Quantum bond vibrations in an acyclic C₁₃H₁₅ skeleton

In a Su–Schrieffer–Heeger model without Coulomb terms, 13 π electrons in all, each of spin ½, move on 13 carbon atoms, bonded along 1–2–3–4–5–6–7–8, 3–13, 4–12, 6–10–11, 7–9. The one-electron matrix h has −t on each of the 12 bonds, and each t is the coordinate of its own untruncated oscillator, with the potential (t − 1)²/κ and the quantum ω. In units of an unstrained bond's hopping, κ = 0.8 and ω = 0.05. Enclose the ground energy E, counted from the free oscillators' zero-point energy.

Bounds are rounded outwards (lower ones down, upper ones up), and both terms of a bond's energy are rounded so as to lower it. The tables' gaps come from the printed numbers.

At t = 1, det(x + h) = x(x¹² − 12x¹⁰ + 51x⁸ − 94x⁶ + 76x⁴ − 23x² + 2). The occupied Hückel levels are −2.214, −1.919, −1.273, −1.133, −0.607, −0.380, 0, the last singly, which give −15.052. A Lewis structure that doubles 1–2, 3–13, 4–12, 5–6, 7–9, 10–11, at t = 1.8, gives E ≤ −6·2.8 = −16.8.

At any geometry the electrons' energy is at least −tr|X|, with X = h − μ, and tr|X| ≤ tr(A + XA⁻¹X)/2 for every matrix A > 0. That is quadratic in the t's, so H lies above a set of softened harmonic oscillators. For μ = 0 and a diagonal A, each atom adds −A/2. A bond gains −ct², with c the mean of 1/A on its two atoms, and its ground energy is −c/(1 − κc) + (ω/2)(√(1 − κc) − 1).
A = 2.2, as in McClelland's bound, gives E ≥ −13·1.1 − 12(0.7143 + 0.0051) = −22.9328. Better, take A = 1.7 on the six atoms with one bond, 2.2 on the three atoms with two bonds and 2.6 on the four atoms with three bonds:
two bonds of type 1–2: c = 195/374, 1 − κc = 109/187, energy −0.8945 − 0.006
four bonds of type 1–3: c = 215/442, 1 − κc = 135/221, energy −0.7963 − 0.0055
four bonds of type 2–3: c = 60/143, 1 − κc = 95/143, energy −0.6316 − 0.0047
two bonds of type 3–3: c = 5/13, 1 − κc = 9/13, energy −0.5556 − 0.0042
So E ≥ −(6·1.7 + 3·2.2 + 4·2.6)/2 − 2·0.9005 − 4·0.8018 − 4·0.6363 − 2·0.5598 = −22.273.

From above, relaxing the bonds to t = 1 + κp, with p the bond order, moves the levels to −3.17, −2.77, −2.03, −1.87, −1.18, −0.82, 0, at an elastic cost of 4.377. From the unrounded levels, that determinant gives E ≤ −19.324, and mixing in states with one phonon and one electron–hole pair gives E ≤ −19.343 (20 ms). The tables give upper minus lower bound relative to the upper bound's gain over Hückel, here 4.291. The choice A = |X|, with μ at the Fermi level, makes the inequality exact at one geometry, but here μ lies on the half-filled level, so |X| is singular. The first two rows are worked above, and the last bound is a separate certificate with a full matrix A.
A | E ≥ | gap
a number | −22.9328 | 84%
by number of bonds | −22.273 | 68%
optimized (0.2 s) | −19.669 | 7.6%

The optimized A leaves frequencies of 0.04, 0.57, 0.62, 0.64, 0.67, 0.70, 0.72, 0.76, 0.79, 0.80, 0.83, 0.83 times ω. Against the determinant it loses 0.345, 71% of that in the potential's minimum and 29% in zero-point energy, while the phonon admixture gains 0.019. Uncertified:
bonds | relaxed t | mean t in the lower bound
1–2 | 1.76 | 1.75
2–3 | 1.26 | 1.26
3–4, 6–7 | 1.24 | 1.24
3–13 | 1.72 | 1.71
4–5 | 1.30 | 1.30
4–12 | 1.70 | 1.69
5–6 | 1.67 | 1.66
6–10 | 1.28 | 1.28
7–8, 7–9 | 1.54 | 1.53
10–11 | 1.75 | 1.74

one change | range of relaxed t | E ≥, optimized A | E ≤ | gap
ω = 0.03 | as above | −19.629 | −19.336 | 6.8%
ω = 0.3 | as above | −20.154 | −19.425 | 17%
ω = 0.5 | as above | −20.518 | −19.481 | 23%
ω = 1 | as above | −21.365 | −19.595 | 39%
κ = 0.1 | 1.04 to 1.09 | −15.633 | −15.576 | 11%
κ = 0.2 | 1.07 to 1.18 | −16.200 | −16.104 | 9.1%
κ = 0.3 | 1.10 to 1.28 | −16.770 | −16.636 | 8.5%
κ = 1.2 | 1.33 to 2.15 | −22.043 | −21.557 | 7.5%
κ = 1.5 | 1.38 to 2.44 | −23.850 | −23.240 | 7.4%